Casimir bounds for spins 2 and 5/2 on a gyroelongated hexagonal pyramid

Sites 1…6, 13 have spin s = 5/2; sites 7…12 have spin s = 2. H = Σ J Sᵢ·Sⱼ over 30 bonds:
J = 3 on 1–2, 1–6, 1–13, 2–3, 2–13, 3–4, 3–13, 4–5, 4–13, 5–6, 5–13, 6–13
J = 2 on 1–7, 1–8, 2–8, 2–9, 3–9, 3–10, 4–10, 4–11, 5–11, 5–12, 6–7, 6–12
J = 1 on 7–8, 7–12, 8–9, 9–10, 10–11, 11–12
Bound E₀, the lowest of its 4.4×10⁹ energies, by splitting H into solvable pieces.

Bounds are rounded outwards (lower ones down, upper ones up). Gaps, the slack and its shares come from the printed numbers.

If H is a sum of pieces, E₀ is at least the sum of their lowest eigenvalues. S(A) sums the spins on the sites A, so S(A)² = Σ s(s+1) + 2Σ Sᵢ·Sⱼ. Two such spins of sizes a and b, coupled to c (written a ⊗ b → c), have S(A)·S(B) = [c(c+1) − a(a+1) − b(b+1)]/2. Images are under the 12 symmetries generated by (2 6)(3 5)(7 8)(9 12)(10 11) and (1 2 3 4 5 6)(7 8 9 10 11 12).

Minimizing each bond, E₀ ≥ −12×3×(5/2)×(5/2 + 1) − 12×2×2×(5/2 + 1) − 6×2×(2 + 1) = −519. That would need S₁₃·S(1…6) = −6×8.75 = −52.5, below its minimum −40.

A star is a site with some of its neighbours. A linear program shares the couplings among stars:
  1.5 S₁₃·S(1…6) ≥ −1.5×(5/2)×(15 + 1) = −60
  1.5 S₁·S(2,6,7,8,13) ≥ −1.5×(5/2)×(23/2 + 1) = −46.875 [6 images]
  0.5 S₇·S(1,6,8,12) ≥ −0.5×2×(9 + 1) = −10 [6 images]
Pairs in several pieces get their full J: 2×1.5 = 3 on 1–2, 1–13; 1.5 + 0.5 = 2 on 1–7; 2×0.5 = 1 on 7–8 (and pairs equivalent by symmetry). So E₀ ≥ −60 − 6×46.875 − 6×10 = −401.25. No weights do better: ⟨Sᵢ·Sⱼ⟩ = −175/24 on 1–2; −5 on 1–7, 7–8; −20/3 on 1–13 (and images) obeys all such inequalities at this energy. But it makes S(1,2,13)² = 26.25 + 2×(−175/24 − 2×20/3) = −15, below its minimum 0.75.

Adding triangles:
  0.75 S(1,2,8)² ≥ 0; likewise S(1,6,7)², S(2,3,9)², S(3,4,10)², S(4,5,11)² and S(5,6,12)²
  0.75 S(1,2,13)² ≥ 0.75×(1/2)×(3/2) = 0.5625; likewise S(1,6,13)², S(2,3,13)², S(3,4,13)², S(4,5,13)² and S(5,6,13)²
  0.25 S(1,7,8)² ≥ 0.25×(1/2)×(3/2) = 0.1875; likewise S(2,8,9)², S(3,9,10)², S(4,10,11)², S(5,11,12)² and S(6,7,12)²
  0.25 S₇·S(8,12) ≥ −0.25×2×(4 + 1) = −2.5; likewise S₈·S(7,9), S₉·S(8,10), S₁₀·S(9,11), S₁₁·S(10,12) and S₁₂·S(7,11)
Pairs in several pieces get their full J: 2×1.5 = 3 on 1–2, 1–13; 1.5 + 0.5 = 2 on 1–7; 0.5 + 2×0.25 = 1 on 7–8 (and pairs equivalent by symmetry). Subtract the squares' s(s+1) terms, 24×8.75 + 7.5×6 = 255. So E₀ ≥ 6×0.5625 + 6×0.1875 − 6×2.5 − 255 = −265.5. Bicliques such as S(1,2)·S(8,13) gain nothing.

S(A)², S(B)² and S(A)·S(B) commute, so mixed pieces are solvable too, bonded or not:
  (13/10) S₁·S(2,6,7,8,13) + (1/4) S(2,6,7,8,13)² is least at 5/2 ⊗ 13/2 → 4: (13/10)×(−75/4) + (1/4)×(195/4) = −195/16 [6 images]
  −(1/25) S(1,3,13)·S(5,8,9) + (1/100) S(1,3,13)² + (3/100) S(5,8,9)² is least at 1/2 ⊗ 1/2 → 1: −(1/25)×(1/4) + (1/100)×(3/4) + (3/100)×(3/4) = 1/50 [6 images]
  −(9/50) S(1,3,13)·S(5,11,12) + (1/20) S(1,3,13)² + (3/25) S(5,11,12)² is least at 15/2 ⊗ 11/2 → 13: −(9/50)×(165/4) + (1/20)×(255/4) + (3/25)×(143/4) = 21/400 [6 images]
  −(7/100) S(1,13)·S(3,7,9,12) + (3/100) S(1,13)² + (3/100) S(3,7,9,12)² is least at 0 ⊗ 1/2 → 1/2: −(7/100)×0 + (3/100)×0 + (3/100)×(3/4) = 9/400 [12 images]
  −(3/50) S(7,8)·S(2,5,11,13) + (1/40) S(7,8)² + (1/40) S(2,5,11,13)² is least at 0 ⊗ 1/2 → 1/2: −(3/50)×0 + (1/40)×0 + (1/40)×(3/4) = 3/160 [12 images]
  −(1/10) S₁·S(3,4,5,13) + (1/10) S(3,4,5,13)² is least at 5/2 ⊗ 1 → 7/2: −(1/10)×(5/2) + (1/10)×2 = −1/20 [6 images]
  −(1/50) S(1,7)·S(5,12) + (1/100) S(1,7)² + (1/100) S(5,12)² is least at 1/2 ⊗ 1/2 → 1: −(1/50)×(1/4) + (1/100)×(3/4) + (1/100)×(3/4) = 1/100 [6 images]
  −(1/50) S₁·S₃ ≥ −(1/50)×(5/2)×(5/2) = −1/8; likewise S₁·S₅, S₂·S₄, S₂·S₆, S₃·S₅ and S₄·S₆
  (1/100) S₁·S₁₀ ≥ −(1/100)×2×(5/2 + 1) = −7/100 [12 images]
Pairs in several pieces get their full J: 2×13/10 + 2×1/5 = 3 on 1–2; 1/2 + 1/5 + 1/10 + 1/50 − 2×1/50 − 2×1/25 − 2×7/100 − 2×1/10 − 2×9/50 = 0 on 1–3; 4×1/20 − 2×1/10 = 0 on 1–4; 13/10 + 1/2 + 6/25 + 3/50 + 1/20 + 1/50 − 1/25 − 3/50 − 7/100 = 2 on 1–7; 1/2 − 1/50 − 1/25 − 2×3/50 − 2×7/100 − 9/50 = 0 on 1–9; 3×3/50 + 1/20 + 1/100 − 3/50 − 9/50 = 0 on 1–10; 13/10 + 2×1/2 + 3×1/5 + 2×1/10 + 2×3/50 + 4×1/20 + 2×1/50 − 1/25 − 2×7/100 − 1/10 − 9/50 = 3 on 1–13; 1/2 + 6/25 + 3×3/50 + 2×1/20 − 1/50 = 1 on 7–8; 2×3/50 − 2×3/50 = 0 on 7–9; 4×3/50 − 4×3/50 = 0 on 7–10; 2×1/2 + 2×1/20 − 2×1/25 − 4×3/50 − 6×7/100 − 2×9/50 = 0 on 7–13 (and pairs equivalent by symmetry). Subtract the squares' s(s+1) terms, (549/50)×(35/4) + (69/10)×6 = 5499/40. So E₀ ≥ −6×195/16 + 6×1/50 + 6×21/400 + 12×9/400 + 12×3/160 − 6×1/20 + 6×1/100 − 6×1/8 − 12×7/100 − 5499/40 = −423/2.

Any state's mean energy bounds E₀ from above. A collinear state with 2, 4, 6, 7, 9, 11 down frustrates 1–8, 1–13, 2–9, 3–10, 3–13, 4–11, 5–12, 5–13, 6–7 and gives −9×18.75 − 6×10 − 6×4 + 6×10 + 3×18.75 = −136.5. In a coupled state Sᵢ acts as gᵢS(A) (projection theorem), with g = 1 at first. Joining A to B adds the energy K times the product S(A)·S(B), where K = Σ J gᵢgⱼ over the bonds between them:
  Align S(1,3,5) to 15/2: g = 1/3.
  Align S(2,4,6) to 15/2: g = 1/3.
  Align S(7,9,11) to 6: g = 1/3.
  Align S(8,10,12) to 6: g = 1/3.
  S(1,3,5) with S(2,4,6), 15/2 ⊗ 15/2 → 5: product (30 − 63.75 − 63.75)/2 = −48.75, K = 6×3×(1/3)×(1/3) = 2, energy −97.5; g scales by 1/2 and 1/2.
  S(7,9,11) with S(8,10,12), 6 ⊗ 6 → 4: product (20 − 42 − 42)/2 = −32, K = 6×1×(1/3)×(1/3) = 2/3, energy −64/3; g scales by 1/2 and 1/2.
  S(1…6) with S₁₃, 5 ⊗ 5/2 → 5/2: product (8.75 − 30 − 8.75)/2 = −15, K = 6×3×(1/6) = 3, energy −45; g scales by (30 − 15)/8.75 = 12/7 and −5/7.
  S(1…6,13) with S(7…12), 5/2 ⊗ 4 → 3/2: product (3.75 − 8.75 − 20)/2 = −12.5, K = 12×2×(1/6)×(2/7) = 8/7, energy −100/7.
So E₀ ≤ −97.5 − 64/3 − 45 − 100/7 = −7481/42, with S = 3/2.

method | certified E₀ | relative gap to −186.04
30 bonds | ≥ −519.00 | 179%
+ 279 stars | ≥ −401.25 | 116%
+ 18 triangles | ≥ −265.50 | 43%
+ 24 bicliques | ≥ −265.50 | 43%
72 pieces as above | ≥ −211.50 | 14%
best mixed pieces found on pairs, ≤ 6 connected sites, stars or bicliques (0.2 s) | ≥ −208.39 | 12%
SDP, ⟨O†O⟩ ≥ 0 for O linear in the spins (11 moments, <0.1 s) | ≥ −227.94 | 23%
SDP, O quadratic (308 moments, 0.4 s) | ≥ −194.29 | 4.4%
collinear | ≤ −136.50 | 27%
coupled | ≤ −178.11 | 4.3%
matrix-product state (80 multiplets kept, S = 3/2, 11 s) | ≤ −186.04 | 0

Uncertified ⟨Sᵢ·Sⱼ⟩, averaged over images, in the matrix-product state (coupled state in brackets): −5.28 (−5.42) on 1–2, −1.14 (−0.60) on 1–7, −2.44 (−2.50) on 1–13, −3.29 (−3.56) on 7–8. The last split's slack, −186.04 + 211.5 = 25.46, divides among its pieces by how far their means in that state (from unrounded correlations) exceed their minima:
piece | mean | minimum | share with images
1.3 S₁·S(2,6,7,8,13) + 0.25 S(2,6,7,8,13)² | −11.24 | −12.1875 | 22%
−0.07 S(1,13)·S(3,7,9,12) + 0.03 S(1,13)² + 0.03 S(3,7,9,12)² | 0.43 | 0.0225 | 19%
−0.18 S(1,3,13)·S(5,11,12) + 0.05 S(1,3,13)² + 0.12 S(5,11,12)² | 0.74 | 0.0525 | 16%
−0.06 S(7,8)·S(2,5,11,13) + 0.025 S(7,8)² + 0.025 S(2,5,11,13)² | 0.34 | 3/160 | 15%
−0.1 S₁·S(3,4,5,13) + 0.1 S(3,4,5,13)² | 0.55 | −0.05 | 14%
−0.04 S(1,3,13)·S(5,8,9) + 0.01 S(1,3,13)² + 0.03 S(5,8,9)² | 0.23 | 0.02 | 5%
−0.02 S(1,7)·S(5,12) + 0.01 S(1,7)² + 0.01 S(5,12)² | 0.21 | 0.01 | 5%
0.01 S₁·S₁₀ | −0.01 | −0.07 | 3%
−0.02 S₁·S₃ | −0.11 | −0.125 | <0.5%
Rounding makes the shares total 99%.